Seven protons and eight neutrons in the 0g9/2 shell with pairing and a quadrupole force: bounds on the lowest I = 3/2, T = 1/2 level

Seven protons and eight neutrons occupy one j = 9/2 orbit, a finite basis of 20 states, as in the simplest model of ⁹⁵Ag on a ⁸⁰Zr core. In MeV,
H = −3 n₀ − 0.88 n₁ − 0.65 n₂ − 0.35 n₃ − 0.02 n₄ + 0.29 n₅ + 0.48 n₆ + 0.48 n₇ + 0.18 n₈ − 0.55 n₉,
where n_J counts the pairs of angular momentum J = 0, …, 9 (isospin 1 for even J, 0 for odd). The pair energies are those of a quadrupole–quadrupole attraction, rounded, with a further 2 MeV of attraction for J = 0. Bound E, the lowest of the nine levels with total spin I = 3/2 and isospin T = 1/2.

Bounds are rounded outwards (lower ones down, upper ones up), and the certificate's collected terms down. Gaps and percentages come from the printed numbers.

⟨H⟩ depends only on the mean n_J ≥ 0, so minimizing it under any conditions that every state obeys bounds E from below. There are 15·14/2 = 105 pairs, so E ≥ 105·(−3) = −315. Written as a sum over pairs, T² fixes Y = n₀ + n₂ + n₄ + n₆ + n₈ at T(T + 1)/2 + 3·15·13/8 = 147/2. Likewise I² fixes X = 2 n₁ + 6 n₂ + 12 n₃ + 20 n₄ + 30 n₅ + 42 n₆ + 56 n₇ + 72 n₈ + 90 n₉ at I(I + 1) + 15·13·j(j + 1) = 15/4 + 19305/4 = 4830. These sum rules give −149.72, at n₀ ≈ 45.79, n₈ = 665/24 and n₉ = 63/2.

The square of the rank-k multipole operator (k = 2, …, 9) can't be negative. Recoupled into pairs, it is G_k = 15 + 2 Σ R_k(J) n_J ≥ 0, with R_k(J) = −10(−1)^J{9/2 9/2 J; 9/2 9/2 k} (a 6j symbol). The isovector one (k ≥ 1) is G′_k = 45 + 2 (Σ_(J even) − 3 Σ_(J odd)) R_k(J) n_J ≥ 0. The five holes form pairs too. In a channel of w = 2J + 1 (singlet) or 3(2J + 1) (triplet) states, reordering the operators counts h_J = n_J + w(1 − 2·15/20) ≥ 0 of them, so n₀ ≥ 3/2, n₁ ≥ 3/2, n₂ ≥ 15/2, n₃ ≥ 7/2, n₄ ≥ 27/2, n₅ ≥ 11/2, n₆ ≥ 39/2, n₇ ≥ 15/2, n₈ ≥ 51/2 and n₉ ≥ 19/2. The SO(5) quasi-spin Casimir gives n₀ = [(15 − v)(11 − v)/4 + t(t + 1) − 3/4]/10 at seniority v and reduced isospin t. State counting allows (v, t) = (3, 3/2), (3, 1/2) and (5, 1/2), with n₀ = 27/10, 12/5 and 3/2, so n₀ ≤ 27/10.

Of these 28 inequalities the minimum violates 17. Each step imposes the violated one that raises the bound most. Only the closest runners-up are named, and bounds come from the unrounded minima.
1. Imposing n₀ ≤ 27/10 gives E ≥ −51.70, at n₀ = 27/10, n₂ ≈ 47.01, n₈ ≈ 23.79 and n₉ = 63/2. In its place, G′₉ (which was −47) would give −67.81, G₅ (which was −87) would give −75.54 and G₃ (which was −85) would give −78.97.
2. Imposing n₆ ≥ 39/2 gives E ≥ −38.50, at n₀ = 27/10, n₂ ≈ 38.15, n₆ = 39/2, n₈ ≈ 13.15 and n₉ = 63/2. In its place, n₇ ≥ 15/2 would give −40.77, G₉ (which was −42) would give −41.23 and G′₁ (which was −176) would give −42.09.
3. Imposing n₇ ≥ 15/2 gives E ≥ −27.56, at n₀ = 27/10, n₂ ≈ 34.28, n₆ = 39/2, n₇ = 15/2, n₈ = 936/55 and n₉ = 24. In its place, G₆ (which was −35) would give −28.40.
4. Imposing n₅ ≥ 11/2 gives E ≥ −18.79, at n₀ = 27/10, n₂ ≈ 29.28, n₅ = 11/2, n₆ = 39/2, n₇ = 15/2, n₈ ≈ 22.02 and n₉ = 37/2. In its place, G₆ (which was −28) would give −19.57.
5. G₆ = 15 + (858 n₀ + 130 n₁ − 416 n₂ − 160 n₃ + 328 n₄ + 104 n₅ − 365 n₆ + 247 n₇ − 75 n₈ + 9 n₉)/429 is −22.4 there. Imposing G₆ ≥ 0 gives E ≥ −12.30, at n₀ = 27/10, n₂ ≈ 18.01, n₄ ≈ 14.30, n₅ = 11/2, n₆ = 39/2, n₇ = 15/2, n₈ ≈ 18.98 and n₉ = 37/2. In its place, n₄ ≥ 27/2 would give −12.67.
6. Imposing n₃ ≥ 7/2 gives E ≥ −8.72, at n₀ = 27/10, n₂ = 816/55, n₃ = 7/2, n₄ ≈ 13.08, n₅ = 11/2, n₆ = 39/2, n₇ = 15/2, n₈ ≈ 23.38 and n₉ = 15. In its place, G′₁ (which was −81) would give −10.08.
7. G₉ = 15 − (92378 n₀ − 75582 n₁ + 50388 n₂ − 27132 n₃ + 11628 n₄ − 3876 n₅ + 969 n₆ − 171 n₇ + 19 n₈ − n₉)/46189 is −7.75 there. Imposing G₉ ≥ 0 gives E ≥ −7.55, at n₀ = 27/10, n₁ ≈ 3.02, n₂ ≈ 12.85, n₃ = 7/2, n₄ ≈ 10.50, n₅ = 11/2, n₆ = 39/2, n₇ = 15/2, n₈ ≈ 27.95 and n₉ ≈ 11.98. In its place, G′₁ (which was −37) would give −7.70.
8. G₃ = 15 − (6006 n₀ + 4550 n₁ + 2093 n₂ − 555 n₃ − 2429 n₄ − 2709 n₅ − 1120 n₆ + 1568 n₇ + 2940 n₈ − 1764 n₉)/3003 is −6.80 there. Imposing G₃ ≥ 0 gives E ≥ −6.56, at n₀ = 27/10, n₁ ≈ 2.37, n₂ ≈ 11.11, n₃ = 7/2, n₄ ≈ 13.81, n₅ = 11/2, n₆ = 39/2, n₇ = 15/2, n₈ ≈ 26.38 and n₉ ≈ 12.63. In its place, n₄ ≥ 27/2 would give −6.65.
9. G′₁ = 45 − (198 n₀ − 570 n₁ + 174 n₂ − 450 n₃ + 118 n₄ − 234 n₅ + 30 n₆ + 78 n₇ − 90 n₈ + 486 n₉)/99 is −3.7 there. Imposing G′₁ ≥ 0 gives E ≥ −6.17, at n₀ = 27/10, n₁ ≈ 2.63, n₂ ≈ 10.44, n₃ = 7/2, n₄ ≈ 14.22, n₅ = 11/2, n₆ = 39/2, n₇ = 15/2, n₈ ≈ 26.64 and n₉ ≈ 12.37.
Now all 28 hold, and G₆ and G₉ are no longer tight. For a certificate, subtract the conditions with rounded multipliers, collect terms, and give all 105 pairs the lowest coefficient:
H ≥ H − 1.8893 (27/10 − n₀) − 0.32246 h₆ − 1.2437 h₇ − 0.55812 h₅ − 0.068893 h₃ − 0.28994 G₃ − 0.10514 G′₁ − 0.74465 (Y − 147/2) − 0.0095668 (X − 4830)
≥ 105.68441 − 1.06519 n₀ − 1.06519 n₁ − 1.06518 n₂ − 1.06519 n₃ − 1.06519 n₄ − 1.06520 n₅ − 1.06520 n₆ − 1.06522 n₇ − 1.06519 n₈ − 1.06519 n₉
≥ 105.68441 − 105·1.06522 ≥ −6.17.
Leaving out one group at a time, the linear program falls to −10.19 without the hole pairs, to −8.66 without seniority, to −6.56 without the G′_k and to −6.49 without the odd-rank G_k, and can spare the even-rank G_k.

Trial states in this sector bound E from above. One of greatest G₂, with n_J ≈ 2.14, 1.99, 9.00, 4.07, 15.34, 5.90, 21.15, 7.96, 25.88, 11.58, gives E ≤ −1.76. The best I = 3/2, T = 1/2 vector in 347 determinants (0.1 s), with n_J ≈ 2.52, 1.95, 8.29, 3.93, 15.84, 5.99, 20.94, 8.22, 25.92, 11.41, gives E ≤ −2.22. The best vector's excess of 3.95 MeV over −6.17 comes from the certificate's terms (multiplier times value in the unrounded state), led by 0.28994·5.02 for G₃ (37%), 1.2437·0.717 for h₇ (23%), 0.10514·4.53 for G′₁ (12%), 0.32246·1.44 for h₆ (12%) and 1.8893·0.184 for (27/10 − n₀) (9%).

For O of the form a†a†a† (T1) or a†a†a (T2), the three-body terms of O†O + OO† ≥ 0 cancel, which leaves 49 matrix conditions on the n_J, of size ≤ 10. Step 9 violates ten, above all T2 at rank 11/2 and isospin 1/2. That one implies −40 n₀ + 70 n₁ − 38 n₂ + 127 n₃ − 13 n₄ + 57 n₅ − n₆ + 17 n₇ + 12 n₈ − 56 n₉ ≥ 0, where step 9 has −13, and this cut alone gives −6.15. With all 49, a minimum (uncertified) has n_J ≈ 2.70, 2.31, 10.10, 4.04, 14.37, 5.50, 19.50, 7.50, 26.83, 12.15.
conditions | E ≥ | gap | time
sum rules | −149.72 | 3725% | <1 ms
linear program | −6.17 | 99.7% | 3 ms
+ T1 | −6.17 | 99.7% | 20 ms
+ T2 | −5.70 | 88% | 60 ms
Gaps to the upper bound are shares of the 3.96 MeV of binding below 1.74, the mean energy of all T = 1/2 states. So −5.70 ≤ E ≤ −2.22 MeV, with the lower bound from the T2 row, whose own certificate isn't printed.

Adding ⟨H⟩ ≤ −2.22 and extremizing each n_J encloses its mean in the true lowest state.
J | linear program | + T1, T2
0 | 1.50 to 2.70 | 1.50 to 2.70
1 | 1.50 to 3.98 | 1.50 to 3.40
2 | 7.50 to 12.32 | 7.50 to 11.50
3 | 3.50 to 7.39 | 3.50 to 6.25
4 | 13.50 to 19.03 | 13.50 to 18.16
5 | 5.50 to 8.54 | 5.50 to 7.63
6 | 19.50 to 23.96 | 19.50 to 23.40
7 | 7.50 to 10.53 | 7.50 to 9.86
8 | 25.50 to 29.74 | 25.50 to 28.89
9 | 9.52 to 12.38 | 9.92 to 12.15